Band minimum with Rashba spin–orbit coupling, in a rectangular lattice with plane group pm

A spin-½ particle in the infinite plane has H = p² + 0.3 p₁σy − 0.3 p₂σx + V, where p₁ and p₂ are the components of −i∇ along ∇x and across it (on the side of ∇y), and

V = −0.2 C₁ + 0.2 C₂ + 0.2 C₃
C₁ = cos y
C₂ = sin y
C₃ = cos x cos y

The coordinates are the phases bᵢ·r of the cell's reciprocal basis, so ∇² = ∂x² + 0.5∂y², with energies in units of ħ²b₁²/2m. Reciprocal vectors G = (h, j) have integer entries, and |G|² = h² + 0.5j². Bound its least energy E₁ over all Bloch vectors.

Bounds are rounded outwards (lower ones down, upper ones up), and squared distances are rounded up. Percentages come from the printed numbers.

Term by term V ≥ −(0.2×1 + 0.2×1 + 0.2×1) = −0.6, and subdividing the cell proves V ≥ v = −0.448. First bound E₀, the least energy of p² + V, whose eigenfunction is positive and so fully symmetric.

function | t = p² | mean square
f₁ = 1 | 0 | 1
f₂ = cos y | 0.5 | 1/2
f₃ = sin y | 0.5 | 1/2
f₄ = cos x | 1 | 1/2
f₅ = cos x cos y | 1.5 | 1/4
f₆ = cos 2y | 2 | 1/2
f₇ = sin 2y | 2 | 1/2
f₈ = cos x cos 2y | 3 | 1/4

C₁f₁ = f₂
C₂f₁ = f₃
C₃f₁ = f₅
Vf₁ = −0.2 f₂ + 0.2 f₃ + 0.2 f₅
C₁f₂ = (1/2) f₁ + (1/2) f₆
C₂f₂ = (1/2) f₇
C₃f₂ = (1/2) f₄ + (1/2) f₈
Vf₂ = −0.1 f₁ + 0.1 f₄ − 0.1 f₆ + 0.1 f₇ + 0.1 f₈

Orthogonal to f₁ and f₂, p² + V ≥ t + v ≥ 0.5 − 0.448 = 0.052. So E = −0.144 is a lower bound if the Schur complement of p² + V − E on f₁ and f₂ is nonnegative. Each other function lowers that by at most the product of its couplings over t + v − E, which leaves [[a, b], [b, c]], with
a = 0.144 − 0.02/0.196 − 0.01/1.196 ≥ 0.0335
c = 0.322 − 0.005/0.696 − 0.01/1.696 − 0.0025/2.696 ≥ 0.3079
b = −0.1
As a > 0 and ac ≥ b², E₀ ≥ −0.144. From above, f₁ + u f₂ has energy (−0.2 u + 0.25 u²)/(1 + 0.5 u²), and u = 0.37 gives E₀ ≤ −0.037. More functions give −0.07823 ≤ E₀ ≤ −0.07822.

Without V the least energy is min [p² − 0.3 |p|] = −0.0225, so E₁ ≥ −0.4705. Multiplying the minimizing spinor plane wave by that eigenfunction gives E₁ ≤ E₀ − 0.0225 ≤ −0.1007. Completing squares, H = (p₁ + 0.15σy)² + (p₂ − 0.15σx)² − 0.045 + V. A gauge field, even a matrix one, can't bring the kinetic energy below that of the spinor's modulus, so this diamagnetic inequality gives E₁ ≥ E₀ − 0.045 ≥ −0.1233. Or give a share s of p² to the spin terms and the rest to V, and add the two parts' least energies. These rows include the best of s = 0.1, 0.2, …, 0.9:

s | spin part ≥ | lattice part ≥ | E₁ ≥
0.2 | −0.1125 | −0.0935 | −0.2060
0.4 | −0.0563 | −0.1153 | −0.1716
0.6 | −0.0375 | −0.1485 | −0.1860

V's symmetries, with the spin turned to match, and time reversal leave 1/4 of the zone, a quadrilateral with corners Γ = (0, 0), Y = (0, 1/2), X = (1/2, 0) and S = (1/2, 1/2). Keep 86 spinor waves, and use H ≥ p² − 0.3 |p| − 0.448 on the rest, with |p| ≥ |G| − max |k|, in a Schur complement at energy 0.4, to get a lower matrix. Cut the domain into cells, and let μ be the lower matrix's least eigenvalue at k, which is at most the lowest band there. For any point c, μ − |k − c|² is concave in k, so its least value at the corners bounds the whole cell. With rounded entries, eight triangles give E₁ ≥ −0.1148:

corners | μ there | c | squared distance to c | least difference
Γ, (0, 1/4), (1/8, 1/8) | −0.0890, −0.1007, −0.1087 | (0.08, 0.17) | 0.0209, 0.0096, 0.0031 | −0.1118
Γ, (1/4, 0), (1/8, 1/8) | −0.0890, −0.0990, −0.1087 | (0.15, 0.06) | 0.0243, 0.0118, 0.0028 | −0.1133
(0, 1/4), Y, (1/4, 1/4) | −0.1007, −0.0806, −0.0919 | (0.11, 0.29) | 0.0129, 0.0342, 0.0204 | −0.1148
(1/8, 1/8), (0, 1/4), (1/4, 1/4) | −0.1087, −0.1007, −0.0919 | (0.11, 0.21) | 0.0039, 0.0129, 0.0204 | −0.1136
(1/8, 1/8), (1/4, 0), (1/4, 1/4) | −0.1087, −0.0990, −0.0919 | (0.17, 0.1) | 0.0024, 0.0114, 0.0177 | −0.1111
(1/4, 0), X, (1/4, 1/4) | −0.0990, 0.0114, −0.0919 | (0.25, 0.1) | 0.0050, 0.0675, 0.0113 | −0.1040
(1/4, 1/4), Y, S | −0.0919, −0.0806, 0.0332 | (0.14, 0.36) | 0.0182, 0.0294, 0.1394 | −0.1101
(1/4, 1/4), X, S | −0.0919, 0.0114, 0.0332 | (1/4, 1/4) | 0, 0.0938, 0.0938 | −0.0919

Ritz's value at about (0.146, 0), found by the bisection below, gives E₁ ≤ −0.109595. The slack is the distance to the best upper bound, as a share of E₀ − E₁ ≈ 0.0314. Now bisect the worst cell repeatedly, each half keeping its parent's bound if that is better. Here the corner values and distances aren't rounded.

method | E₁ ≥ | slack | time
diamagnetic | −0.1233 | 44% | –
sharing, s = 0.4 | −0.1716 | 197% | –
two triangles | −0.1347 | 80% | 8 ms
eight triangles | −0.1132 | 11% | 52 ms
30 triangles | −0.109682 | 0.28% | 0.2 s
120 triangles | −0.109596 | 0.0032% | 1.2 s

So −0.109596 ≤ E₁ ≤ −0.109595. At Γ the band is at least −0.0890, so the minimum isn't there. The spin terms gain between 1.39 and 1.40 times what they do without V. At other couplings:

spin–orbit terms times | E₀ − E₁ | without V | a near-best k
0.5 | [0.0079, 0.0080] | 0.0056 | (0.07, 0)
1 | [0.0313, 0.0314] | 0.0225 | (0.15, 0)
1.5 | [0.0697, 0.0698] | 0.0506 | (0.20, 0.21)